A particle in a convex hexagon

The vertices are A(0, 0), B(4, 0), C(9, 3), D(8, 8), E(6, 8) and F(0, 7). Bound the lowest eigenvalue λ of the continuum −∇² with hard walls.

Bounds are rounded outwards (lower ones down, upper ones up), and mean energies are rounded up. Gaps and errors come from the printed bounds.

Each side has a linear function d that vanishes on it, and a point's distance from it is d/|∇d|.

side | function | length | value at (4, 4) | length/distance
AB | d₁ = y | 4 | 4 | 1
BC | d₂ = 5y + 12 − 3x | √34 | 20 | 17/10
CD | d₃ = 48 − 5x − y | √26 | 24 | 13/12
DE | d₄ = 8 − y | 2 | 4 | 1/2
EF | d₅ = x + 42 − 6y | √37 | 22 | 37/22
FA | d₆ = x | 7 | 4 | 7/4

The area is S = 59, the perimeter P = 30.013, and the last column adds up to Q = 7.7152. As 6d₂ + 5d₅ + 13d₆ = 282, the inradius is R ≤ 282/(6√34 + 5√37 + 13) ≤ 3.597. With j = 2.4048255… the first zero of J₀, the classical inequalities for convex regions give:

name | inequality | bound
Hersch | λ ≥ (π/2R)² | 0.1907
Makai | λ ≥ (πP/4S)² | 0.1596
Faber–Krahn | λ ≥ πj²/S | 0.3079
Pólya–Szegő | λ ≤ j²Q/2S | 0.3782
Pólya | λ ≤ (πP/2S)² | 0.6385

Next, |∇ψ|² = (∂yψ)² + (∂xψ)². The longest chords in these directions are (23/3)×(0, 1) (between B and (4, 23/3)) and 9×(1, 0) (between C and (0, 3)). On a chord t×v, the squared derivative along v costs at least π²/t², so λ ≥ π²(9/529 + 1/81) ≥ 0.2897.

Barta's bound is the infimum of −∇²φ/φ for a positive φ. With φ = d₁^0.4 d₂^0.6 d₃^0.8 d₄^0.2 d₅^0.8 d₆^0.9 that ratio is

0.24/d₁² + 8.16/d₂² + 4.16/d₃² + 0.16/d₄² + 5.92/d₅² + 0.09/d₆² − 2.4/(d₁d₂) + 0.64/(d₁d₃) + 0.16/(d₁d₄) + 3.84/(d₁d₅) − 9.6/(d₂d₃) + 1.2/(d₂d₄) + 31.68/(d₂d₅) + 3.24/(d₂d₆) − 0.32/(d₃d₄) − 1.28/(d₃d₅) + 7.2/(d₃d₆) − 1.92/(d₄d₅) − 1.44/(d₅d₆).

Exact Bernstein coefficients on 15 triangles show it to be at least 0.236. At (4, 4.4), where d = (4.4, 22, 23.6, 3.6, 19.6, 4), it is 0.2372. This bound is below Faber–Krahn's.

Crouzeix–Raviart elements prove λ₂ ≥ 0.723, so Temple's bound is mean − variance/(0.723 − mean). The trial states are d₁d₂d₃d₄d₅d₆ times a polynomial. The mean energy and variance below belong to the polynomial that is best for Temple, and Rayleigh's upper bound has its own.

degree | terms | mean | variance | Temple | Rayleigh | gap/Rayleigh | time
0 | 1 | 0.36844 | 0.06962 | 0.1720 | 0.36844 | 53% | 6 ms
1 | 3 | 0.3605 | 0.06168 | 0.1903 | 0.3565 | 47% | 6 ms
2 | 6 | 0.3562 | 0.05562 | 0.2045 | 0.3441 | 41% | 9 ms
4 | 15 | 0.3641 | 0.0443 | 0.2406 | 0.3397 | 29% | 20 ms
6 | 28 | 0.3733 | 0.0376 | 0.2657 | 0.3382 | 21% | 30 ms
8 | 45 | 0.3790 | 0.03346 | 0.2817 | 0.33757 | 17% | 40 ms

Lehmann–Goerisch with 716 quintic finite-element functions gives 0.3369517 ≤ λ ≤ 0.3369518. Measured from the latter, Temple's error at degree 8 is about 89 times Rayleigh's. At E, with 170.5°, ψ grows as r^1.06, but these polynomials as r².